What the relaxed density matrices get wrong

Example 1: vinylsilane, in the valence orbitals of 6-31G

Vinylsilane (C₂H₆Si, SMILES C=C[SiH3], with its heavy atoms numbered from the left). Its nuclei are fixed at these points, in Å:
C1 −0.276 −1.756 0
C2 0.512 −0.692 0
Si −0.078 1.094 0
H4 0.105 −2.767 0
H5 −1.351 −1.664 0
H6 1.585 −0.853 0
H7 0.441 1.765 1.195
H8 −1.541 1.131 0
H9 0.441 1.765 −1.195
We keep 18 electrons in 18 localized RHF/6-31G valence orbitals, freeze 14 core electrons and leave out everything beyond the span of the intrinsic atomic orbitals (built on a minimal ANO-RCC basis). Filled in Hartree–Fock: 1 = σ(C1–C2), 2 = π(C1–C2), 3 = σ(C1–H4), 4 = σ(C1–H5), 5 = σ(C2–Si), 6 = σ(C2–H6), 7 = σ(Si–H7), 8 = σ(Si–H8), 9 = σ(Si–H9). Empty: 10 = σ*(C1–C2), 11 = π*(C1–C2), 12 = σ*(C1–H4), 13 = σ*(C1–H5), 14 = σ*(C2–Si), 15 = σ*(C2–H6), 16 = σ*(Si–H7), 17 = σ*(Si–H8), 18 = σ*(Si–H9).

H is the Hamiltonian in these orbitals, defined by its integrals rounded to doubles, and E₀ is its lowest singlet energy, in this finite basis and not the continuum. Energies are in millihartree, measured from the Hartree–Fock energy, rounded to −368.03371 hartree. Hartree–Fock means the solution that our iterations reach, which need not be the lowest. Bounds are proved, rounding errors included, and other numbers are only computed. The bounds are rounded outwards, and the windows between them come from the printed numbers. A solve can stop short of its optimum, usually by under 0.1 millihartree, so two solves of the same program can differ slightly.

A lower bound L comes from a semidefinite program that writes H − L as a sum of squares, plus terms that vanish at this electron number and spin. The P, Q and G conditions supply the squares O†O in which O is a sum of terms a_p a_q (P), of terms a†_p a†_q (Q), or of terms a†_p a_q and a constant (G). The T2′ condition supplies (C + u)†(C + u) + (C + v)(C + v)†, whose three-body parts cancel. Here C is a sum of cubic terms a†_p a_q a_r, and u and v are sums of single annihilators. We use the doublet part of T2′, in which C has spin ½ and is a sum of terms E_pq a_r, where E_pq = a†_p↑ a_q↑ + a†_p↓ a_q↓. The dual program minimizes the energy over one- and two-electron density matrices that give the vanishing terms a zero mean and no allowed square a negative one. No real state need have these relaxed density matrices. A square's mean is a quadratic form in its coefficients, so each condition says that this form's matrix has no negative eigenvalue. To write it, we normal-order the terms with respect to Hartree–Fock, and count distinct products of spin-orbital operators as orthonormal.

An upper bound comes from a trial state, for which we try two or more choices of orbitals and starting point, suggested by a rough solve with T2′, and keep the most promising. Apart from the bound, we compute the state's second-order perturbation correction, from a random sample of its terms if there are too many to sum. After the rough solve, each solve starts near the trial state's density matrices or from an earlier solution, so a relaxed value that hardly affects the lower bound can stay too close to the trial state's.

A selected-CI trial state of about 1.9 million determinants in localized orbitals gives E₀ ≤ −189.9, and second-order perturbation theory would lower its energy by 0.07. In the tables of lower bounds, each row adds its own conditions to P, Q and G. Some rows restrict the index triples pqr of C, but not u and v. Occupied means filled in Hartree–Fock. Before the bound comes the lowest eigenvalue of the added matrix at the relaxed density matrices of P, Q and G, in thousandths. A negative eigenvalue is a violation, and any above −0.05 is shown as 0.
conditions | T2′ triples | lowest eigenvalue | E₀ ≥ | window
(a) P, Q and G alone | 0 | – | −260.0 | 70.1
(b) T2′ with p empty and q and r occupied, or the reverse | 1458 | −27.7 | −217.9 | 28.0
(c) T2′ with q and r occupied | 1458 | −24.9 | −219.6 | 29.7
(d) T2′ in full | 5832 | −42.4 | −191.5 | 1.6

To see how each relaxation gets below the truth, we compare its density matrices with the trial state's, which are themselves only approximate. Write H as its Hartree–Fock energy plus the Fock operator and the repulsion, both normal-ordered with respect to Hartree–Fock. The class (pq|rs) holds the repulsion's terms that move one electron from q to p and another from s to r, and their adjoints, where f is a filled spin orbital and e an empty one. These are their means.
part of H | trial state | (a) | (b) | (c) | (d)
Fock operator | 263.5 | 369.0 | 341.4 | 337.5 | 269.7
(fe|fe), double excitations | −372.7 | −514.6 | −424.1 | −427.1 | −376.2
(fe|ef), exchange between a hole and a particle | 62.0 | 102.6 | 91.0 | 86.6 | 62.6
(ff|ee), attraction between a hole and a particle | −292.8 | −860.7 | −730.6 | −661.7 | −299.1
(ff|ff), scattering of two holes | 78.2 | 326.1 | 271.4 | 234.7 | 79.2
(ee|ee), scattering of two particles | 76.2 | 326.3 | 275.3 | 243.0 | 77.2
(ff|fe), a hole making a particle–hole pair | −1.8 | −4.0 | −17.1 | −4.3 | −2.0
(ee|fe), a particle making a particle–hole pair | −2.3 | −4.8 | −25.2 | −28.2 | −2.9
total, before rounding | −190.0 | −260.0 | −217.9 | −219.5 | −191.5

The Fock operator charges for moving electrons. These are the changes in occupation from Hartree–Fock, in thousandths, for some of the orbitals.
orbital | trial state | (a) | (b) | (c) | (d)
1 σ(C1–C2) | −19 | −28 | −25 | −20 | −20
2 π(C1–C2) | −78 | −97 | −98 | −124 | −79
3 σ(C1–H4) | −22 | −30 | −28 | −26 | −23
5 σ(C2–Si) | −27 | −41 | −41 | −36 | −28
6 σ(C2–H6) | −23 | −32 | −30 | −27 | −24
7 σ(Si–H7) | −24 | −35 | −32 | −31 | −25
8 σ(Si–H8) | −24 | −34 | −31 | −29 | −24
10 σ*(C1–C2) | 20 | 28 | 25 | 27 | 21
11 π*(C1–C2) | 80 | 98 | 104 | 101 | 81
12 σ*(C1–H4) | 22 | 30 | 27 | 28 | 22
14 σ*(C2–Si) | 25 | 41 | 39 | 39 | 26
15 σ*(C2–H6) | 23 | 31 | 28 | 29 | 23
16 σ*(Si–H7) | 25 | 35 | 32 | 33 | 25
17 σ*(Si–H8) | 24 | 34 | 31 | 32 | 25

Next we sort the amplitudes ⟨a†_a↑ a†_b↓ a_j↓ a_i↑⟩ of the double excitations by their size in the trial state. The entries are the sums of their squares, in thousandths.
size (leaving out those under 0.0003) | number | trial state | (a) | (b) | (c) | (d)
over 0.03 | 11 | 93.5 | 123 | 111 | 106 | 93.9
0.01 to 0.03 | 40 | 12.6 | 24.2 | 15.9 | 18.0 | 12.9
0.003 to 0.01 | 420 | 12.7 | 91.0 | 23.7 | 25.4 | 13.4
0.001 to 0.003 | 677 | 2.12 | 23.4 | 4.59 | 5.44 | 2.31
0.0003 to 0.001 | 1444 | 0.51 | 13 | 1.3 | 1.4 | 0.58

Last, in each class, some of the single means that P, Q and G get most wrong. Each is of a†_p↑ a†_r↓ a_s↓ a_q↑, normal-ordered and in thousandths, and comes after its coefficient (pq|rs) in H.

Double excitations:
p,q,r,s | (pq|rs) | trial state | (a) | (b) | (c) | (d)
1,12,1,13: σ(C1–C2), σ*(C1–H4), σ(C1–C2), σ*(C1–H5) | −15 | 5.5 | 29.9 | 9.3 | 12.8 | 5.9
3,11,4,11: σ(C1–H4), π*(C1–C2), σ(C1–H5), π*(C1–C2) | 14 | −7.2 | −31.9 | −10.6 | −18.1 | −7.6
4,10,4,12: σ(C1–H5), σ*(C1–C2), σ(C1–H5), σ*(C1–H4) | −15 | 5.0 | 28.4 | 8.4 | 9.8 | 5.2
5,10,5,15: σ(C2–Si), σ*(C1–C2), σ(C2–Si), σ*(C2–H6) | 16 | −6.4 | −30.9 | −9.8 | −11.0 | −6.7
5,17,7,18: σ(C2–Si), σ*(Si–H8), σ(Si–H7), σ*(Si–H9) | −6 | 4.0 | 31.5 | 6.0 | 7.5 | 4.2
5,16,8,18: σ(C2–Si), σ*(Si–H7), σ(Si–H8), σ*(Si–H9) | −6 | 3.9 | 29.6 | 5.8 | 7.5 | 4.1
5,16,9,17: σ(C2–Si), σ*(Si–H7), σ(Si–H9), σ*(Si–H8) | −6 | 4.0 | 31.7 | 6.0 | 7.5 | 4.2
7,14,9,17: σ(Si–H7), σ*(C2–Si), σ(Si–H9), σ*(Si–H8) | 7 | −4.6 | −30.7 | −7.0 | −9.0 | −4.9
8,14,9,16: σ(Si–H8), σ*(C2–Si), σ(Si–H9), σ*(Si–H7) | 6 | −4.5 | −30.0 | −6.9 | −8.9 | −4.8

Exchange between a hole and a particle:
p,q,r,s | (pq|rs) | trial state | (a) | (b) | (c) | (d)
2,11,13,6: π(C1–C2), π*(C1–C2), σ*(C1–H5), σ(C2–H6) | −13 | −1.5 | −4.2 | −2.9 | −2.8 | −1.5
2,18,14,5: π(C1–C2), σ*(Si–H9), σ*(C2–Si), σ(C2–Si) | 14 | 0.8 | 3.7 | 2.8 | 3.2 | 0.8

Attraction between a hole and a particle:
p,q,r,s | (pq|rs) | trial state | (a) | (b) | (c) | (d)
5,5,11,11: σ(C2–Si), σ(C2–Si), π*(C1–C2), π*(C1–C2) | 389 | −1.9 | −11.2 | −8.8 | −7.6 | −2.0
8,8,14,14: σ(Si–H8), σ(Si–H8), σ*(C2–Si), σ*(C2–Si) | 294 | −0.5 | −9.4 | −6.5 | −5.6 | −0.6
9,9,14,14: σ(Si–H9), σ(Si–H9), σ*(C2–Si), σ*(C2–Si) | 294 | −0.5 | −9.6 | −6.5 | −5.6 | −0.6

Scattering of two holes:
p,q,r,s | (pq|rs) | trial state | (a) | (b) | (c) | (d)
5,5,5,5: σ(C2–Si), σ(C2–Si), σ(C2–Si), σ(C2–Si) | 595 | 7.8 | 16.6 | 13.6 | 12.9 | 7.9
5,5,7,7: σ(C2–Si), σ(C2–Si), σ(Si–H7), σ(Si–H7) | 273 | 0.5 | 8.6 | 6.3 | 5.5 | 0.6
5,5,8,8: σ(C2–Si), σ(C2–Si), σ(Si–H8), σ(Si–H8) | 272 | 0.5 | 8.5 | 5.9 | 5.3 | 0.6
7,7,8,8: σ(Si–H7), σ(Si–H7), σ(Si–H8), σ(Si–H8) | 272 | 0.6 | 8.5 | 6.4 | 5.1 | 0.6

Scattering of two particles:
p,q,r,s | (pq|rs) | trial state | (a) | (b) | (c) | (d)
11,11,14,14: π*(C1–C2), π*(C1–C2), σ*(C2–Si), σ*(C2–Si) | 331 | 1.9 | 10.5 | 8.9 | 7.9 | 2.0
14,14,14,14: σ*(C2–Si), σ*(C2–Si), σ*(C2–Si), σ*(C2–Si) | 429 | 7.5 | 15.7 | 13.6 | 13.1 | 7.7
14,14,17,17: σ*(C2–Si), σ*(C2–Si), σ*(Si–H8), σ*(Si–H8) | 308 | 0.5 | 8.8 | 6.3 | 4.9 | 0.6
14,14,18,18: σ*(C2–Si), σ*(C2–Si), σ*(Si–H9), σ*(Si–H9) | 308 | 0.6 | 9.1 | 6.2 | 5.1 | 0.6

A hole making a particle–hole pair:
p,q,r,s | (pq|rs) | trial state | (a) | (b) | (c) | (d)
1,2,6,16: σ(C1–C2), π(C1–C2), σ(C2–H6), σ*(Si–H7) | −3 | 0.0 | 1.6 | 2.6 | 0.1 | 0.1
1,18,6,2: σ(C1–C2), σ*(Si–H9), σ(C2–H6), π(C1–C2) | 2 | 0.0 | −2.0 | −2.7 | −0.2 | 0.0
2,2,4,15: π(C1–C2), π(C1–C2), σ(C1–H5), σ*(C2–H6) | −1 | −0.1 | 1.5 | 2.6 | 0.4 | 0.0
2,2,6,13: π(C1–C2), π(C1–C2), σ(C2–H6), σ*(C1–H5) | 1 | −0.1 | 1.7 | 2.2 | 0.3 | −0.1

A particle making a particle–hole pair:
p,q,r,s | (pq|rs) | trial state | (a) | (b) | (c) | (d)
2,11,16,11: π(C1–C2), π*(C1–C2), σ*(Si–H7), π*(C1–C2) | −16 | 0.8 | −1.0 | 0.5 | 1.7 | 0.7
3,15,11,11: σ(C1–H4), σ*(C2–H6), π*(C1–C2), π*(C1–C2) | −1 | −0.1 | 1.3 | 3.3 | 1.1 | −0.1
4,15,11,11: σ(C1–H5), σ*(C2–H6), π*(C1–C2), π*(C1–C2) | 2 | 0.1 | −1.3 | −2.8 | −0.5 | 0.0
6,13,11,11: σ(C2–H6), σ*(C1–H5), π*(C1–C2), π*(C1–C2) | 3 | 0.1 | −1.0 | −1.2 | −0.6 | 0.1

With P, Q and G alone, 18 of the 30 errors here that have a nonzero coefficient lower the energy. Over whole classes, that relaxation's errors are 105.5 in the Fock operator, −141.9 in the double excitations, 40.6 in the exchange, −567.9 + 247.9 + 250.1 = −69.9 in the attraction and scattering together, and −2.2 − 2.5 = −4.7 in the last two classes.

Example 2: silirane with its Si–H9 bond stretched to 2.00 Å, in 6-31G

The definitions and methods carry over from above, with every symbol now referring to this example.

Silirane (C₂H₆Si, SMILES C1C[SiH2]1, with its heavy atoms numbered from the left), with its Si–H9 bond stretched from 1.45 to 2.00 Å. Its nuclei are fixed at these points, in Å:
C1 0.867 −0.004 −0.767
C2 0.867 −0.004 0.767
Si −0.85 0.033 0
H4 1.234 −0.905 −1.239
H5 1.273 0.879 −1.239
H6 1.273 0.879 1.239
H7 1.234 −0.905 1.239
H8 −1.578 1.289 0
H9 −1.928 −1.651 0
We keep 18 electrons in 36 localized RHF/6-31G orbitals, and freeze 14 core electrons. Filled in Hartree–Fock: 1 = σ(C1–C2), 2 = σ(C1–Si), 3 = σ(C1–H4), 4 = σ(C1–H5), 5 = σ(C2–Si), 6 = σ(C2–H6), 7 = σ(C2–H7), 8 = σ(Si–H8), 9 = σ(Si–H9). Empty: 10 = σ*(C1–C2), 11 = σ*(C1–Si), 12 = σ*(C1–H4), 13 = σ*(C1–H5), 14 = σ*(C2–Si), 15 = σ*(C2–H6), 16 = σ*(C2–H7), 17 = σ*(Si–H8), 18 = σ*(Si–H9). Outer (empty, and beyond the valence shells): 19–22 = s, px, py, pz on C1; 23–26 = s, px, py, pz on C2; 27–30 = s, px, py, pz on Si; 31 = s on H4; 32 = s on H5; 33 = s on H6; 34 = s on H7; 35 = s on H8; 36 = s on H9.

Energies are in millihartree, measured from the Hartree–Fock energy, rounded to −367.96252 hartree.

A selected-CI trial state of about 1.6 million determinants in localized orbitals gives E₀ ≤ −290.2, and second-order perturbation theory would lower its energy by 6.1. Occupied means filled in Hartree–Fock, and outer orbitals are the empty ones beyond the valence shells.
conditions | T2′ triples | lowest eigenvalue | E₀ ≥ | window
(a) P, Q and G alone | 0 | – | −399.1 | 108.9
(b) T2′ with a repeated index | 3816 | −22.3 | −386.8 | 96.6
(c) T2′ with at most one outer index | 23328 | −48.1 | −309.3 | 19.1
(d) T2′ in full | 46656 | −50.9 | −300.0 | 9.8

part of H | trial state | (a) | (b) | (c) | (d)
Fock operator | 357.3 | 541.7 | 526.8 | 418.6 | 395.8
(fe|fe), double excitations | −554.6 | −779.7 | −756.0 | −602.2 | −583.4
(fe|ef), exchange between a hole and a particle | 95.7 | 163.6 | 157.3 | 110.8 | 104.4
(ff|ee), attraction between a hole and a particle | −373.9 | −1257.3 | −1046.3 | −483.7 | −423.2
(ff|ff), scattering of two holes | 97.9 | 481.8 | 382.8 | 134.0 | 112.1
(ee|ee), scattering of two particles | 103.9 | 487.6 | 384.5 | 141.6 | 118.0
(ff|fe), a hole making a particle–hole pair | −1.7 | −15.8 | −16.8 | −7.5 | −4.7
(ee|fe), a particle making a particle–hole pair | −14.9 | −20.9 | −19.1 | −20.9 | −18.9
total, before rounding | −290.2 | −399.0 | −386.8 | −309.3 | −300.0

These are the changes in occupation from Hartree–Fock, in thousandths, for some of the orbitals.
orbital | trial state | (a) | (b) | (c) | (d)
1 σ(C1–C2) | −35 | −51 | −52 | −41 | −40
2 σ(C1–Si) | −48 | −89 | −84 | −64 | −55
3 σ(C1–H4) | −28 | −43 | −42 | −32 | −32
8 σ(Si–H8) | −30 | −51 | −49 | −35 | −34
9 σ(Si–H9) | −78 | −102 | −105 | −87 | −85
10 σ*(C1–C2) | 30 | 45 | 45 | 35 | 33
11 σ*(C1–Si) | 39 | 63 | 62 | 46 | 44
12 σ*(C1–H4) | 21 | 33 | 32 | 24 | 23
17 σ*(Si–H8) | 26 | 45 | 42 | 31 | 30
18 σ*(Si–H9) | 75 | 101 | 100 | 84 | 82
19 outer s(C1) | 1.9 | 3.4 | 3.5 | 2.8 | 2.3
20 outer px(C1) | 4.6 | 7.7 | 7.7 | 6.3 | 5.4
27 outer s(Si) | 3.5 | 8.5 | 8.4 | 6.3 | 4.7
28 outer px(Si) | 2.9 | 7.1 | 7.0 | 4.9 | 3.8
31 outer s(H4) | 2.6 | 4.0 | 3.9 | 3.6 | 2.9

Next we sort the amplitudes ⟨a†_a↑ a†_b↓ a_j↓ a_i↑⟩ of the double excitations by their size in the trial state.
size (leaving out those under 0.0003) | number | trial state | (a) | (b) | (c) | (d)
over 0.03 | 9 | 84.3 | 123 | 113 | 87.2 | 86.6
0.01 to 0.03 | 112 | 27.1 | 55.7 | 54.4 | 31.4 | 29.8
0.003 to 0.01 | 914 | 23.2 | 105 | 83.2 | 31.3 | 27.7
0.001 to 0.003 | 3209 | 9.02 | 48.7 | 42.3 | 13.8 | 11.8
0.0003 to 0.001 | 9329 | 3.00 | 33.7 | 28.2 | 5.39 | 4.46

Last, in each class, some of the single means that P, Q and G get most wrong.

Double excitations:
p,q,r,s | (pq|rs) | trial state | (a) | (b) | (c) | (d)
3,11,4,10: σ(C1–H4), σ*(C1–Si), σ(C1–H5), σ*(C1–C2) | −8 | 4.4 | 25.1 | 22.3 | 5.8 | 5.1
4,13,4,13: σ(C1–H5), σ*(C1–H5), σ(C1–H5), σ*(C1–H5) | 157 | −79.6 | −101.6 | −95.9 | −81.0 | −80.3
7,16,7,16: σ(C2–H7), σ*(C2–H7), σ(C2–H7), σ*(C2–H7) | 157 | −79.8 | −101.7 | −96.1 | −81.2 | −80.5
8,17,8,17: σ(Si–H8), σ*(Si–H8), σ(Si–H8), σ*(Si–H8) | 126 | −89.2 | −115.4 | −105.3 | −91.3 | −90.5
8,14,9,14: σ(Si–H8), σ*(C2–Si), σ(Si–H9), σ*(C2–Si) | 8 | −6.2 | −30.9 | −15.1 | −8.1 | −7.1

Exchange between a hole and a particle:
p,q,r,s | (pq|rs) | trial state | (a) | (b) | (c) | (d)
1,10,10,1: σ(C1–C2), σ*(C1–C2), σ*(C1–C2), σ(C1–C2) | 150 | 4.4 | 6.2 | 6.1 | 4.7 | 4.4
2,14,18,9: σ(C1–Si), σ*(C2–Si), σ*(Si–H9), σ(Si–H9) | −2 | −1.2 | −3.1 | −3.3 | −1.7 | −1.6
8,11,11,9: σ(Si–H8), σ*(C1–Si), σ*(C1–Si), σ(Si–H9) | 8 | 0.3 | 2.3 | 0.7 | 0.4 | 0.3

Attraction between a hole and a particle:
p,q,r,s | (pq|rs) | trial state | (a) | (b) | (c) | (d)
2,2,18,18: σ(C1–Si), σ(C1–Si), σ*(Si–H9), σ*(Si–H9) | 266 | −1.8 | −14.0 | −9.3 | −2.9 | −2.4
9,9,11,11: σ(Si–H9), σ(Si–H9), σ*(C1–Si), σ*(C1–Si) | 255 | −1.3 | −13.7 | −9.3 | −2.2 | −1.7

Scattering of two holes:
p,q,r,s | (pq|rs) | trial state | (a) | (b) | (c) | (d)
5,5,9,9: σ(C2–Si), σ(C2–Si), σ(Si–H9), σ(Si–H9) | 237 | 1.8 | 17.6 | 12.2 | 3.7 | 2.7
8,8,9,9: σ(Si–H8), σ(Si–H8), σ(Si–H9), σ(Si–H9) | 243 | 1.5 | 14.6 | 9.1 | 3.0 | 2.2

Scattering of two particles:
p,q,r,s | (pq|rs) | trial state | (a) | (b) | (c) | (d)
11,11,11,11: σ*(C1–Si), σ*(C1–Si), σ*(C1–Si), σ*(C1–Si) | 425 | 10.1 | 20.2 | 18.1 | 11.2 | 10.9
14,14,18,18: σ*(C2–Si), σ*(C2–Si), σ*(Si–H9), σ*(Si–H9) | 279 | 1.6 | 11.2 | 8.0 | 2.3 | 2.1
17,17,17,17: σ*(Si–H8), σ*(Si–H8), σ*(Si–H8), σ*(Si–H8) | 496 | 9.2 | 18.0 | 14.8 | 10.0 | 9.7
18,18,18,18: σ*(Si–H9), σ*(Si–H9), σ*(Si–H9), σ*(Si–H9) | 444 | 31.9 | 43.9 | 40.9 | 33.9 | 33.5

A hole making a particle–hole pair:
p,q,r,s | (pq|rs) | trial state | (a) | (b) | (c) | (d)
2,18,9,5: σ(C1–Si), σ*(Si–H9), σ(Si–H9), σ(C2–Si) | 0 | −0.1 | 2.0 | 1.7 | 0.4 | −0.1
8,9,18,9: σ(Si–H8), σ(Si–H9), σ*(Si–H9), σ(Si–H9) | 13 | 0.0 | 2.1 | 0.6 | 0.2 | 0.0
9,9,9,18: σ(Si–H9), σ(Si–H9), σ(Si–H9), σ*(Si–H9) | −62 | 2.7 | 5.1 | 5.0 | 3.8 | 3.4

A particle making a particle–hole pair:
p,q,r,s | (pq|rs) | trial state | (a) | (b) | (c) | (d)
2,14,18,17: σ(C1–Si), σ*(C2–Si), σ*(Si–H9), σ*(Si–H8) | 7 | −0.2 | −1.6 | −1.8 | −0.3 | −0.3
8,14,18,14: σ(Si–H8), σ*(C2–Si), σ*(Si–H9), σ*(C2–Si) | 5 | −0.4 | −2.3 | −1.0 | −0.6 | −0.6
9,14,18,17: σ(Si–H9), σ*(C2–Si), σ*(Si–H9), σ*(Si–H8) | 8 | −0.1 | −1.4 | −0.7 | −0.2 | −0.2

With P, Q and G alone, 11 of the 21 errors here that have a nonzero coefficient lower the energy. Over whole classes, that relaxation's errors are 184.4 in the Fock operator, −225.1 in the double excitations, 67.9 in the exchange, −883.4 + 383.9 + 383.7 = −115.8 in the attraction and scattering together, and −14.1 − 6.0 = −20.1 in the last two classes.

Example 3: methyl vinyl ether, in the valence orbitals of 6-31G

The definitions and methods carry over from above, with every symbol now referring to this example.

Methyl vinyl ether (C₃H₆O, SMILES COC=C, with its heavy atoms numbered from the left). Its nuclei are fixed at these points, in Å:
C1 −0.107 1.715 0
O 0.497 0.446 0
C3 −0.354 −0.614 0
C4 0.074 −1.866 0
H5 0.704 2.442 0
H6 −0.726 1.865 −0.892
H7 −0.726 1.865 0.892
H8 −1.412 −0.371 0
H9 −0.62 −2.684 0
H10 1.124 −2.094 0
We keep 24 electrons in 22 localized RHF/6-31G valence orbitals, freeze 8 core electrons and leave out everything beyond the span of the intrinsic atomic orbitals (built on a minimal ANO-RCC basis). Filled in Hartree–Fock: 1 = σ(C1–O), 2 = σ(C1–H5), 3 = σ(C1–H6), 4 = σ(C1–H7), 5 = sp(O), 6 = p(O), 7 = σ(O–C3), 8 = σ(C3–C4), 9 = π(C3–C4), 10 = σ(C3–H8), 11 = σ(C4–H9), 12 = σ(C4–H10). Empty: 13 = σ*(C1–O), 14 = σ*(C1–H5), 15 = σ*(C1–H6), 16 = σ*(C1–H7), 17 = σ*(O–C3), 18 = σ*(C3–C4), 19 = π*(C3–C4), 20 = σ*(C3–H8), 21 = σ*(C4–H9), 22 = σ*(C4–H10).

Energies are in millihartree, measured from the Hartree–Fock energy, rounded to −191.82856 hartree.

The T1 condition supplies C†C + CC† with C a sum of terms a_p a_q a_r. For a singlet, T1 and T2′ each split by the spin of C, into a doublet and a quartet part. The quartet part of T2′ has no u or v, so it is plain T2.

A selected-CI trial state of about 2 million determinants in localized orbitals gives E₀ ≤ −251.1, and second-order perturbation theory would lower its energy by 0.37. In the tables of lower bounds, each row adds its own conditions to P, Q and G. T2′ there means its doublet part. Occupied means filled in Hartree–Fock.
conditions | T2′ triples | lowest eigenvalue | E₀ ≥ | window
(a) P, Q and G alone | 0 | – | −335.3 | 84.2
(b) T1 | – | −11.8 | −291.1 | 40.0
(c) T2′ with q and r occupied | 3168 | −21.9 | −290.9 | 39.8
(d) T2′ in full | 10648 | −38.1 | −253.6 | 2.5

part of H | trial state | (a) | (b) | (c) | (d)
Fock operator | 337.6 | 467.0 | 410.8 | 436.2 | 347.7
(fe|fe), double excitations | −491.0 | −661.5 | −573.5 | −565.2 | −496.9
(fe|ef), exchange between a hole and a particle | 82.1 | 131.4 | 105.9 | 113.7 | 83.4
(ff|ee), attraction between a hole and a particle | −361.7 | −1064.0 | −761.7 | −861.0 | −371.4
(ff|ff), scattering of two holes | 97.3 | 408.6 | 270.3 | 311.3 | 99.1
(ee|ee), scattering of two particles | 93.9 | 403.4 | 275.3 | 318.7 | 95.6
(ff|fe), a hole making a particle–hole pair | −6.0 | −11.9 | −6.5 | −8.7 | −6.5
(ee|fe), a particle making a particle–hole pair | −3.3 | −8.2 | −11.4 | −35.9 | −4.2
total, before rounding | −251.2 | −335.2 | −291.0 | −290.8 | −253.3

These are the changes in occupation from Hartree–Fock, in thousandths, for some of the orbitals.
orbital | trial state | (a) | (b) | (c) | (d)
1 σ(C1–O) | −25 | −32 | −29 | −28 | −26
2 σ(C1–H5) | −23 | −31 | −27 | −25 | −23
5 sp(O) | −6 | −13 | −12 | −10 | −7
6 p(O) | −13 | −27 | −23 | −44 | −14
7 σ(O–C3) | −24 | −31 | −28 | −27 | −24
8 σ(C3–C4) | −19 | −28 | −25 | −20 | −20
9 π(C3–C4) | −74 | −92 | −84 | −118 | −75
11 σ(C4–H9) | −22 | −29 | −27 | −24 | −22
13 σ*(C1–O) | 29 | 42 | 40 | 44 | 30
14 σ*(C1–H5) | 23 | 31 | 27 | 29 | 23
15 σ*(C1–H6) | 24 | 32 | 28 | 30 | 24
17 σ*(O–C3) | 28 | 38 | 38 | 42 | 29
18 σ*(C3–C4) | 20 | 28 | 24 | 27 | 20
19 π*(C3–C4) | 84 | 112 | 100 | 109 | 86
20 σ*(C3–H8) | 23 | 31 | 28 | 31 | 23
21 σ*(C4–H9) | 21 | 29 | 26 | 28 | 21

Next we sort the amplitudes ⟨a†_a↑ a†_b↓ a_j↓ a_i↑⟩ of the double excitations by their size in the trial state.
size (leaving out those under 0.0003) | number | trial state | (a) | (b) | (c) | (d)
over 0.03 | 12 | 94.2 | 123 | 104 | 106 | 94.7
0.01 to 0.03 | 82 | 22.2 | 40.7 | 32.7 | 30.8 | 22.9
0.003 to 0.01 | 425 | 12.1 | 74.7 | 29.7 | 26.9 | 12.9
0.001 to 0.003 | 948 | 2.85 | 29.4 | 11.2 | 7.59 | 3.17
0.0003 to 0.001 | 1945 | 0.67 | 15 | 5.7 | 2.0 | 0.80

Last, in each class, some of the single means that P, Q and G get most wrong.

Double excitations:
p,q,r,s | (pq|rs) | trial state | (a) | (b) | (c) | (d)
1,16,3,14: σ(C1–O), σ*(C1–H7), σ(C1–H6), σ*(C1–H5) | −8 | 3.6 | 27.0 | 10.4 | 7.9 | 3.8
2,16,3,13: σ(C1–H5), σ*(C1–H7), σ(C1–H6), σ*(C1–O) | −11 | 5.8 | 31.3 | 13.3 | 12.5 | 6.2
3,13,4,14: σ(C1–H6), σ*(C1–O), σ(C1–H7), σ*(C1–H5) | −11 | 5.8 | 31.1 | 13.2 | 12.5 | 6.2
8,21,8,22: σ(C3–C4), σ*(C4–H9), σ(C3–C4), σ*(C4–H10) | −15 | 5.6 | 28.9 | 11.9 | 14.2 | 6.1
11,18,11,22: σ(C4–H9), σ*(C3–C4), σ(C4–H9), σ*(C4–H10) | 16 | −5.2 | −28.3 | −9.4 | −10.6 | −5.5
11,19,12,19: σ(C4–H9), π*(C3–C4), σ(C4–H10), π*(C3–C4) | 13 | −6.3 | −30.4 | −15.8 | −18.0 | −6.7

Exchange between a hole and a particle:
p,q,r,s | (pq|rs) | trial state | (a) | (b) | (c) | (d)
6,19,19,6: p(O), π*(C3–C4), π*(C3–C4), p(O) | 33 | 3.1 | 6.7 | 5.1 | 7.0 | 3.5
9,19,17,11: π(C3–C4), π*(C3–C4), σ*(O–C3), σ(C4–H9) | 18 | 1.9 | 4.6 | 3.1 | 4.0 | 2.0
9,19,18,12: π(C3–C4), π*(C3–C4), σ*(C3–C4), σ(C4–H10) | −12 | −1.9 | −4.5 | −2.6 | −3.6 | −2.0
9,19,22,10: π(C3–C4), π*(C3–C4), σ*(C4–H10), σ(C3–H8) | 11 | 1.1 | 3.7 | 1.9 | 2.5 | 1.1

Attraction between a hole and a particle:
p,q,r,s | (pq|rs) | trial state | (a) | (b) | (c) | (d)
1,1,19,19: σ(C1–O), σ(C1–O), π*(C3–C4), π*(C3–C4) | 271 | −1.0 | −8.4 | −6.6 | −5.5 | −1.1
4,4,13,13: σ(C1–H7), σ(C1–H7), σ*(C1–O), σ*(C1–O) | 438 | −0.8 | −8.2 | −4.6 | −5.4 | −0.8
10,10,19,19: σ(C3–H8), σ(C3–H8), π*(C3–C4), π*(C3–C4) | 406 | −1.3 | −8.6 | −5.6 | −6.9 | −1.3

Scattering of two holes:
p,q,r,s | (pq|rs) | trial state | (a) | (b) | (c) | (d)
1,1,9,9: σ(C1–O), σ(C1–O), π(C3–C4), π(C3–C4) | 233 | 0.5 | 6.5 | 4.7 | 5.4 | 0.7
8,8,8,8: σ(C3–C4), σ(C3–C4), σ(C3–C4), σ(C3–C4) | 761 | 3.5 | 9.9 | 6.4 | 6.6 | 3.6
10,10,10,10: σ(C3–H8), σ(C3–H8), σ(C3–H8), σ(C3–H8) | 699 | 8.3 | 14.4 | 10.6 | 11.6 | 8.3
12,12,12,12: σ(C4–H10), σ(C4–H10), σ(C4–H10), σ(C4–H10) | 688 | 8.1 | 13.8 | 10.1 | 10.8 | 8.2

Scattering of two particles:
p,q,r,s | (pq|rs) | trial state | (a) | (b) | (c) | (d)
13,13,17,17: σ*(C1–O), σ*(C1–O), σ*(O–C3), σ*(O–C3) | 428 | 1.3 | 8.9 | 7.8 | 10.5 | 1.4
13,13,19,19: σ*(C1–O), σ*(C1–O), π*(C3–C4), π*(C3–C4) | 245 | 1.1 | 12.3 | 9.6 | 12.6 | 1.3
19,19,19,19: π*(C3–C4), π*(C3–C4), π*(C3–C4), π*(C3–C4) | 493 | 30.6 | 38.1 | 37.6 | 36.7 | 30.8

A hole making a particle–hole pair:
p,q,r,s | (pq|rs) | trial state | (a) | (b) | (c) | (d)
1,21,9,9: σ(C1–O), σ*(C4–H9), π(C3–C4), π(C3–C4) | 3 | 0.0 | −2.3 | −0.3 | −0.2 | 0.0
6,9,10,13: p(O), π(C3–C4), σ(C3–H8), σ*(C1–O) | 0 | 0.0 | 2.2 | 0.3 | 0.0 | 0.0
6,9,10,14: p(O), π(C3–C4), σ(C3–H8), σ*(C1–H5) | 1 | 0.0 | −2.4 | −1.9 | −0.2 | −0.1

A particle making a particle–hole pair:
p,q,r,s | (pq|rs) | trial state | (a) | (b) | (c) | (d)
4,14,19,18: σ(C1–H7), σ*(C1–H5), π*(C3–C4), σ*(C3–C4) | 0 | 0.0 | −1.6 | −0.2 | −0.7 | 0.0
9,13,19,13: π(C3–C4), σ*(C1–O), π*(C3–C4), σ*(C1–O) | 0 | 0.0 | 1.9 | 0.1 | 2.0 | 0.0
9,17,19,17: π(C3–C4), σ*(O–C3), π*(C3–C4), σ*(O–C3) | 18 | −0.2 | −2.5 | −0.5 | −3.1 | −0.2

With P, Q and G alone, 12 of the 23 errors here that have a nonzero coefficient lower the energy. Over whole classes, that relaxation's errors are 129.4 in the Fock operator, −170.5 in the double excitations, 49.3 in the exchange, −702.3 + 311.3 + 309.5 = −81.5 in the attraction and scattering together, and −5.9 − 4.9 = −10.8 in the last two classes.